Bottom of the lowest band, from local energies, in a tetragonal lattice with space group P4₂/mnm

A particle in the infinite continuum has H = −∇² + V, where

V = 0.2 C₁ − 0.3 C₂
C₁ = cos x cos z + cos y cos z
C₂ = sin x sin y cos z

The coordinates are the phases bᵢ·r of the cell's reciprocal basis, so ∇² = ∂x² + ∂y² + 0.25∂z², with energies in units of ħ²b₁²/2m. Reciprocal vectors G = (h, j, l) have integer entries, and |G|² = h² + j² + 0.25l². Bound the least energy E₀, which is measured from V's mean.

Bounds are rounded outwards (lower ones down, upper ones up). Percentages come from the printed numbers.

Term by term V ≥ −(0.2×2 + 0.3×1) = −0.7, and subdividing the cell proves V ≥ v = −0.434. To improve on E₀ ≥ −0.434, write H = (∇ + ∇S)†·(∇ + ∇S) + ε, with S real and periodic. Here ε = V + ∇²S − |∇S|² is the local energy of exp(−S). The first term is nonnegative and annihilates exp(−S), so min ε ≤ E₀ ≤ max ε (Barta).

Build S from C₁ and C₂. Each symmetrized wave C below has −∇²C = tC, so its coefficient in ∇Cᵢ·∇Cⱼ is that in CᵢCⱼ times (tᵢ + tⱼ − t)/2.

wave | t | size at most
C₁ | 1.25 | 2
C₂ | 2.25 | 1
C₃ = cos 2z | 1 | 1
C₄ = cos x cos y | 2 | 1
C₅ = cos x cos y cos 2z | 3 | 1
C₆ = cos 2x + cos 2y | 4 | 2
C₇ = sin 2x sin y + sin x sin 2y | 5 | 2
C₈ = cos 2x cos 2z + cos 2y cos 2z | 5 | 2
C₉ = sin 2x sin y cos 2z + sin x sin 2y cos 2z | 6 | 2
C₁₀ = cos 2x cos 2y | 8 | 1
C₁₁ = cos 2x cos 2y cos 2z | 9 | 1

C₁² = 1/2 + (1/2) C₃ + C₄ + C₅ + (1/4) C₆ + (1/4) C₈, so |∇C₁|² = 5/8 + (3/8) C₃ + (1/4) C₄ − (1/4) C₅ − (3/16) C₆ − (5/16) C₈
C₁C₂ = (1/4) C₇ + (1/4) C₉, so ∇C₁·∇C₂ = −(3/16) C₇ − (5/16) C₉
C₂² = 1/8 + (1/8) C₃ − (1/8) C₆ − (1/8) C₈ + (1/8) C₁₀ + (1/8) C₁₁, so |∇C₂|² = 9/32 + (7/32) C₃ − (1/32) C₆ + (1/32) C₈ − (7/32) C₁₀ − (9/32) C₁₁

For S = s₁C₁ + s₂C₂, ε has mean −0.625 s₁² − 0.28125 s₂², and its terms include C₁ times 0.2 − 1.25 s₁ and C₂ times −0.3 − 2.25 s₂.

The coefficients 0.16 and −2/15 would make ∇²S cancel V. Tuned for a term-by-term estimate, S = 0.16 C₁ − 0.13 C₂ gives
ε = −0.020753125 − 0.0075 C₂ − 0.013296875 C₃ − 0.0064 C₄ + 0.0064 C₅ + 0.005328125 C₆ − 0.0078 C₇ + 0.007471875 C₈ − 0.013 C₉ + 0.003696875 C₁₀ + 0.004753125 C₁₁.
The waves add up to at most 0.10925 in size, so E₀ ≥ −0.1301.

Tuned for the true minimum, S = 0.14 C₁ − 0.12 C₂ gives
ε = −0.0163 + 0.025 C₁ − 0.03 C₂ − 0.0105 C₃ − 0.0049 C₄ + 0.0049 C₅ + 0.004125 C₆ − 0.0063 C₇ + 0.005675 C₈ − 0.0105 C₉ + 0.00315 C₁₀ + 0.00405 C₁₁.
At (π/2, π/2, 0), ε ≈ −0.0692, and subdivision proves −0.0710 ≤ ε ≤ 0.051 everywhere.

Since min ε is concave in S, it can be maximized numerically, and then proved by subdivision. The listed waves join S in order of their terms' sizes in the last ε above. The shortfall is measured from the upper end of −0.0211237 ≤ E₀ ≤ −0.0211236, which Ritz's method and a Schur complement give in 698 fully symmetric functions (the ground state is positive, so it has that symmetry).

waves in S | rounded coefficients of C₁, C₂ | E₀ ≥ | relative shortfall | time
C₁ and C₂ | 0.15, −0.12 | −0.0700 | 231% | 64 ms
+ C₇, C₉ | 0.16, −0.13 | −0.0509 | 141% | 0.2 s
+ C₃, C₆, C₈ | 0.16, −0.13 | −0.0296 | 40% | 0.8 s
+ C₄, C₅, C₁₀, C₁₁ | 0.16, −0.13 | −0.0241 | 14% | 3.6 s
+ 11 more from the previous row's ε | 0.16, −0.13 | −0.02152 | 1.9% | 0.7 s
+ 22 more from the previous row's ε | 0.16, −0.13 | −0.021170 | 0.22% | 2.0 s

Second-order perturbation theory gives −0.2²×(1/2)/1.25 − 0.3²×(1/8)/2.25 ≈ −0.02100, which is provably too high, by about 0.59% of |E₀|.

Scale V by λ, and compare the first row's bound and relative shortfall with those of the Schur complement on the 5 functions of least t, which lowers λV among the rest to a floor proved afresh for each λ. Barta's bounds use the unrounded coefficients.

λ | E₀ at most | floor of λV | rounded coefficients in S | Barta | Schur
0.25 | −0.001313003 | −0.109 | 0.040, −0.033 | −0.00480 (266%) | −0.001313015 (0.00091%)
1 | −0.0211236 | −0.434 | 0.15, −0.12 | −0.0700 (231%) | −0.021135 (0.054%)
4 | −0.349 | −1.74 | 0.40, −0.37 | −0.694 (99%) | −0.364 (4.3%)
16 | −3.68 | −6.94 | 0.91, −0.94 | −4.41 (20%) | −5.12 (39%)

Barta's bound is the higher only at λ = 16.